18 spin-polarized electrons on Haldane's sphere at 2l = 36 with Coulomb repulsion in the n = 2 level

N = 18 spin-polarized electrons share the 37 orbitals of one Landau level on a sphere, a finite shell with l = 18. That is one flux quantum below the value 2l = (7/3) N − 5 of Jain's ν = 3/7 state. With n_m the number of pairs of angular momentum 2l − m (m odd), and Haldane's pseudopotentials V_m as coefficients,
H = 0.4041 n₁ + 0.3628 n₃ + 0.3048 n₅ + 0.2437 n₇ + 0.2128 n₉ + 0.193 n₁₁ + 0.179 n₁₃ + 0.1686 n₁₅ + 0.1605 n₁₇ + 0.1542 n₁₉ + 0.1491 n₂₁ + 0.1451 n₂₃ + 0.1418 n₂₅ + 0.1393 n₂₇ + 0.1373 n₂₉ + 0.1358 n₃₁ + 0.1349 n₃₃ + 0.1343 n₃₅.
These are the rounded values for 1/r (in units of e²/εℓ) in the n = 2 Landau level, with r the chord in magnetic lengths ℓ and radius √16. There is no neutralizing background. Bound the ground-state energy E.

Bounds are rounded outwards (lower ones down, upper ones up), and the certificate's constant down. Gaps come from the printed numbers, and the shares of the excess are rounded to sum to 100%.

The 18 numbers n_m ≥ 0 sum to 153. Spread evenly over the pair states they give 35.561, the mean energy of all 1.8×10¹⁰ states. The occupations 1110000000001111111111110000000000111 of the L_z orbitals give E ≤ 34.464. An unrestricted determinant (0.4 s) gives E ≤ 34.421. Gaps to the best upper bound are given as shares of the 1.140 gained below that mean.

Minimizing ⟨H⟩ over mean n_m, under conditions that every state obeys, bounds E from below. The rank-k density multipole has the square G_k = 18 + 2 Σ R_k(m) n_m ≥ 0, where the 6j symbol in R_k(m) = 37(−1)^m{18 18 36−m; 18 18 k} makes it a polynomial in x = (36 − m)(37 − m)/684 − 1: R₁ = x, R₂ = (684 x² + x − 228)/455.
With G₁ alone, the minimum 29.392 has n₁₁ ≈ 143.27 and n₁₃ = 477/49, where R₁ ≈ −0.050, −0.193 and G₁ = 0. Dually, with rounded multipliers, every V_m ≥ 0.1978 + 0.0977 R₁, and Σ R_k n_m ≥ −9, so E ≥ 153·0.1978 − 9·0.0977 ≥ 29.384.
With G₁ and G₂ alone, the minimum 32.654 has n₇ ≈ 99.02, n₉ ≈ 16.24 and n₃₅ ≈ 37.75, where R₂ ≈ −0.389, −0.484, 0.991 and G₁ = G₂ = 0. Dually, again with rounded multipliers, every V_m ≥ 0.2257 + 0.1513 R₁ + 0.0599 R₂, so E ≥ 153·0.2257 − 9·0.2112 ≥ 32.631.
With G₁, …, G₃ alone, the minimum 33.516 has n₁ ≈ 22.05, n₉ ≈ 84.20, n₂₃ ≈ 17.67 and n₂₅ ≈ 29.08, where R₃ ≈ 0.241, −0.159, 0.116, −0.101 and G₁ = G₂ = G₃ = 0.
With G₁, …, G₆ alone, the minimum 33.550 has n₁ ≈ 22.83, n₉ ≈ 79.30, n₁₉ ≈ 15.79, n₂₁ ≈ 20.50 and n₃₅ ≈ 14.58, where R₆ ≈ −0.426, −0.231, 0.277, 0.049, 0.939 and G₁ = G₂ = G₃ = G₆ = 0.
Each row gives the bound, and the multipole that its minimum violates most, both from unrounded n_m.
conditions | E ≥ | gap | worst multipole | time
G_k, k ≤ 1 | 29.392 | 441% | G₂ = −133 | 1 ms
G_k, k ≤ 2 | 32.654 | 155% | G₃ = −133 | 1 ms
G_k, k ≤ 3 | 33.516 | 79% | G₆ = −71 | 2 ms
G_k, k ≤ 4 | 33.516 | 79% | G₆ = −71 | 2 ms
G_k, k ≤ 5 | 33.516 | 79% | G₆ = −71 | 3 ms
G_k, k ≤ 6 | 33.550 | 76% | G₇ = −88 | 4 ms
G_k, k ≤ 8 | 33.726 | 61% | G₉ = −47 | 6 ms
G_k, k ≤ 10 | 33.840 | 51% | G₂₁ = −22 | 10 ms
G_k, k ≤ 12 | 33.845 | 51% | G₁₃ = −28 | 10 ms
G_k, k ≤ 16 | 33.859 | 49% | G₁₉ = −25 | 20 ms
G_k, k ≤ 20 | 33.864 | 49% | G₂₈ = −5.8 | 50 ms
G_k, k ≤ 28 | 33.865 | 49% | all ≥ 0 | 0.1 s
Onsager's choice, subtracting the potential's own multipole expansion, gives 32.545 (gap 165%).

A rounded certificate for the full linear program subtracts
0.08464 G₁ + 0.04063 G₂ + 0.00982 G₃ + 0.00426 G₅ + 0.01077 G₆ + 0.01206 G₇ + 0.00769 G₈ + 0.00243 G₉ + 0.00092 G₁₂ + 0.00143 G₁₃ + 0.00077 G₁₄ + 0.00041 G₁₉ + 0.00037 G₂₀ + 0.0001 G₂₈
from H, leaving the constant −3.173400 and pair energies ≥ 0.242075. So E ≥ 153·0.242075 − 3.173400 ≥ 33.864. The best trial state's excess of 0.557 over that sits, by unrounded values, in G₂ (17%), G₇ (16%), G₈ (14%), G₁ (14%), G₆ (13%) and G₃ (6%), with the other 20% in smaller terms. The unrounded certificate, which isn't printed, proves the stronger 33.865.

For cubic O, O†O + OO† has no three-body part, so it constrains the n_m too. Its positivity for O = a†a†a† (T1: 49 blocks up to 6×6, 0.1 s) gives 34.084 (gap 30%). Adding O = a†a†a (T2: 53 blocks up to 18×18, 0.4 s) gives 34.179 (gap 21%). In all, 34.179 ≤ E ≤ 34.421, with the lower bound from the run with T2, whose own certificate isn't printed.

The mean n_m for m ≤ 19 at each optimum, and the structure factor from all the unrounded n_m (uncertified):
m | x | spread evenly | linear program | + T1, T2 | best trial
1 | 0.84 | 16.31 | 18.25 | 15.70 | 14.96
3 | 0.64 | 15.39 | 6.26 | 9.08 | 10.98
5 | 0.45 | 14.47 | 0 | 8.83 | 11.74
7 | 0.27 | 13.55 | 34.22 | 20.14 | 15.15
9 | 0.11 | 12.64 | 4.58 | 15.11 | 16.32
11 | −0.05 | 11.72 | 23.61 | 16.58 | 15.62
13 | −0.19 | 10.80 | 14.44 | 13.11 | 13.19
15 | −0.32 | 9.88 | 16.93 | 10.56 | 10.35
17 | −0.44 | 8.96 | 2.37 | 7.82 | 7.76
19 | −0.55 | 8.04 | 0 | 5.36 | 5.87
G_k/18 for k = 1, …, 12, linear program: 0, 0, 0, 3.17, 0, 0, 0, 0, 0, 1.52, 1.23, 0.
+ T1, T2: 0.002, 0.04, 0.19, 2.06, 0.40, 0.26, 0.23, 0.34, 0.57, 0.77, 0.69, 0.54.
Best trial: 0.05, 0.13, 0.21, 1.76, 0.31, 0.36, 0.41, 0.58, 0.52, 0.62, 0.59, 0.61.

Adding ⟨H⟩ ≤ 34.421 and extremizing each quantity proves that every ground state has 10.05 ≤ ⟨n₁⟩ ≤ 18.85, 5.99 ≤ ⟨n₃⟩ ≤ 18.99, 3.99 ≤ ⟨G₄⟩ ≤ 40.93 and G₁ ≤ 3.11. As L(L + 1) = 342 G₁, its angular momentum is L ≤ 32, out of a possible 171.